Stability against breakup of charges (+2, −2, +2, −1) of masses (5, 3, 1, 1)

Four point charges move in continuous three-dimensional space, with H = Σ pᵢ²/2mᵢ + Σᵢ<ⱼ qᵢqⱼ/rᵢⱼ and ħ = 1. Particles 1 to 4 have charges +2, −2, +2, −1 and masses 5, 3, 1, 1. E is the bottom of the spectrum, at zero total momentum. Labels such as 12 name groups of particles. Is there a bound state, and by how much?

All bounds are rounded outwards (lower ones down, upper ones up). Percentages come from the printed numbers and, except the first trial function's, are rounded down.

By the HVZ theorem the continuum starts at the lowest breakup into two fragments. A trial energy proves binding only against lower bounds on those. A fragment with no attraction counts as 0, and a pair with attraction −g/r and ν = 1/mᵢ + 1/mⱼ has −g²/(2ν). Triples are bounded below by a verified local energy (Barta) or by their pairs. Upper bounds come from Gaussians or from their own breakups. Rounded outwards:
12: g = 4, ν = 8/15, energy −15
14: g = 2, ν = 1.2, energy [−1.66667, −1.66666]
23: g = 4, ν = 4/3, energy −6
34: g = 2, ν = 2, energy −1
123: [−15.02416, −15.00000], not shown to be below its pair 12
124: [−15.02592, −15.00000], not shown to be below its pair 12
134: [−1.67024, −1.66666], not shown to be below its pair 14
234: [−6.01072, −6.00000], not shown to be below its pair 23

The breakups are:
fragments | their charges | energy
12 + 34 | 0, +1 | −16
124 + 3 | −1, +2 | [−15.02592, −15.00000]
123 + 4 | +2, −1 | [−15.02416, −15.00000]
14 + 23 | +1, 0 | [−7.66667, −7.66666]
234 + 1 | −1, +2 | [−6.01072, −6.00000]
134 + 2 | +3, −2 | [−1.67024, −1.66666]
13 + 24 | +4, −3 | 0
The lowest is 12 + 34.

A first trial function is exp(−Σ aᵢⱼrᵢⱼ²), with a₁₂ = 16, a₁₄ = 0.0076, a₂₃ = 0.017, a₃₄ = 0.28 and the rest zero. Its kinetic energy is (3/2)Σaν ≈ (3/2)(16 × 8/15 + 0.0076 × 1.2 + 0.017 × 4/3 + 0.28 × 2) ≈ 13.69. Each ⟨1/r⟩ is √(8/(πΩ)), where Ω is the pair's resistance in a network of conductances aᵢⱼ: Ω₁₂ = 0.06248, Ω₁₃ = 41.02, Ω₁₄ = 42.35, Ω₂₃ = 40.99, Ω₂₄ = 42.33, Ω₃₄ = 3.506. The potential energy is −4 × 6.384 + 4 × 0.2492 − 2 × 0.2452 − 4 × 0.2492 + 2 × 0.2453 − 2 × 0.8522 ≈ −27.24. The total, about −13.55, is 15% short of −16.00000.

Sums of such Gaussians, with every aᵢⱼ locally optimized as a random search adds terms, under a growing cap on their widths, give in ball arithmetic the upper bounds U. Margins are relative, and rounded down.
Gaussians | U | margin below −16.00000 | seconds
1 | −13.576 | −15.2% | 0.05
3 | −15.754 | −1.54% | 0.2
8 | −15.968 | −0.200% | 0.5
20 | −15.99821 | −0.0112% | 1.1
60 | −15.99977 | −0.00144% | 2.4
200 | −15.99988 | −7.50×10⁻⁴% | 11

The best U stays 1.2×10⁻⁴ above the fragments' upper bound, with ⟨r₂₄⟩ = 80 in the last trial state. So no binding is found, though these bounds don't exclude it. A separate splitting of H into triples gives E ≥ −16.140, so the binding energy is at most 0.140.